Li²⁺ in a spherical cavity with a screening cloud: local-energy bounds

In atomic units, H = −½∇² − 3/r + 6 − 8r² acts in the 3D continuum region r < 0.5, with ψ = 0 at r = 0.5. The terms after the first two are the potential of a uniform cloud of charge −2 that fills the ball. Bound E, the lowest level with ℓ = 1, from both sides. Levels are counted within that sector.

Bounds, including intermediate ones, are rounded outwards (lower ones down, upper ones up). Gaps and shortfalls come from the printed numbers.

The terms 6 − 8r² are at least 4. Removing the wall at r = 0.5 lowers every level, to the Coulomb level n = 1 + 1 = 2, so E ≥ −3²/(2·2²) + 4 = 2.875. A share 0.17 of the kinetic energy holds −3/r above its level n = 2, −1.125/0.17. The other 0.83 sees the empty cavity, whose lowest level exceeds 40.38, so E ≥ 0.83·40.38 − 1.125/0.17 + 4 ≥ 30.89. The tangent 3/r ≤ (11/32)/r² + 72/11 turns the empty cavity's Bessel order 3/2 into 5/4. That function's first positive zero exceeds 4.165, so E ≥ 4.165²/0.5 − 72/11 + 4 ≥ 32.14.

Put r = ½x and write the radial function as r f(x). On 0 < x < 1,
  Hf = [−2x f″ − 8f′ − (6 − 6x + 2x³)f]/x.
The boundary condition is f(1) = 0. If f > 0 inside, E lies between the extremes of the local energy e = Hf/f (Barta). For e to stay finite, f needs f′(0) = −(3/4)f(0) (the cusp) and f″(1) = −4f′(1).

For f = a₀ + a₁x + a₂x² + a₃x³ that means 3a₀ + 4a₁ = 0, a₀ + a₁ + a₂ + a₃ = 0 and 2a₁ + 5a₂ + 9a₃ = 0, so f = 16 − 12x − 15x² + 11x³ = (1 − x)(16 + 4x − 11x²). Then e = (468 + 90x − 98x² − 8x³ + 22x⁴)/(16 + 4x − 11x²), which is least near x = 0.06 and greatest at x = 1, so 29.1 ≤ E ≤ 158/3.

Degree 4 allows:
  f = (1 − x)(4 + x − 4x² + x³) = 4 − 3x − 5x² + 5x³ − x⁴,
  f′ = −3 − 10x + 15x² − 4x³,
  f″ = −10 + 30x − 12x²,
  x·Hf = 142x − 168x² − 12x³ + 42x⁴ + 4x⁵ − 10x⁶ + 2x⁷,
  e = (142 − 26x − 38x² + 4x³ + 8x⁴ − 2x⁵)/(4 + x − 4x² + x³).
Expand both polynomials in x^j(1 − x)^(5 − j):
j | numerator | denominator | ratio
0 | 142 | 4 | 35.5
1 | 684 | 21 | 32.6
2 | 1278 | 40 | 32.0
3 | 1154 | 35 | 33.0
4 | 508 | 14 | 36.3
5 | 88 | 2 | 44.0
The denominators are positive, so f has no other zero and e is a weighted mean of the ratios. Rows 2 and 5, rounded outwards, prove 31.9 ≤ E ≤ 44.0.

Degree 7 does better:
  f = (1 − x)(136 + 34x − 128x² − 23x³ + 51x⁴ − 3x⁵ − 4x⁶) = 136 − 102x − 162x² + 105x³ + 74x⁴ − 54x⁵ − x⁶ + 4x⁷,
  f′ = −102 − 324x + 315x² + 296x³ − 270x⁴ − 6x⁵ + 28x⁶,
  f″ = −324 + 630x + 888x² − 1080x³ − 30x⁴ + 168x⁵,
  x·Hf = 4668x − 3420x² − 6018x³ + 4710x⁴ + 1200x⁵ − 1088x⁶ − 178x⁷ + 132x⁸ + 2x⁹ − 8x¹⁰,
  e = (4668 + 1248x − 4770x² − 60x³ + 1140x⁴ + 52x⁵ − 126x⁶ + 6x⁷ + 8x⁸)/(136 + 34x − 128x² − 23x³ + 51x⁴ − 3x⁵ − 4x⁶).
Expand both polynomials in x^j(1 − x)^(8 − j):
j | numerator | denominator | ratio
0 | 4668 | 136 | 34.3235
1 | 38592 | 1122 | 34.3957
2 | 134670 | 3918 | 34.3721
3 | 258936 | 7539 | 34.3462
4 | 299730 | 8726 | 34.3491
5 | 213700 | 6217 | 34.3735
6 | 91632 | 2665 | 34.3835
7 | 21630 | 630 | 34.3333
8 | 2166 | 63 | 34.3810
Rows 0 and 1, rounded outwards, prove 34.3235 ≤ E ≤ 34.3958. Subdivision sharpens that to 34.3235 ≤ E ≤ 34.3810, with e least at x = 0.

The next level in the sector is Δ ≈ 76.1 higher. Polynomials fitted to flatten e about a numerical solution's energy, checked exactly, give:
degree | lower | upper | gap/Δ | seconds
5 | 33.93 | 34.81 | 0.012 | 0.008
7 | 34.356 | 34.369 | 1.7e-4 | 0.01
9 | 34.362611 | 34.362653 | 5.5e-7 | 0.02

At E ≈ 34.363 the eigenfunction's series begins 1 − 0.75x − 1.19x² + 0.790x³ + 0.484x⁴ − 0.298x⁵, and f/136 begins 1 − 0.75x − 1.19x² + 0.772x³ + 0.544x⁴ − 0.397x⁵. The printed f of degree 7 has ⟨r⟩ ≈ 0.2888, against 0.2888 for the eigenfunction (both uncertified). Its bounds are 7.6e-4 Δ apart, while its mean energy agrees with E to 1e-8 Δ. The comparison bounds fall short of the best upper bound by 0.41 Δ (free atom), 0.046 Δ (shared kinetic energy) and 0.029 Δ (inverse-square tangent).

The sector's lowest level of H + g/r is concave in g, with slope ⟨1/r⟩. Local-energy bounds put it above 38.163 at g = 1, above 30.511 at g = −1 and below 34.363 at g = 0. The two chords give 3.800 ≤ ⟨1/r⟩ ≤ 3.852.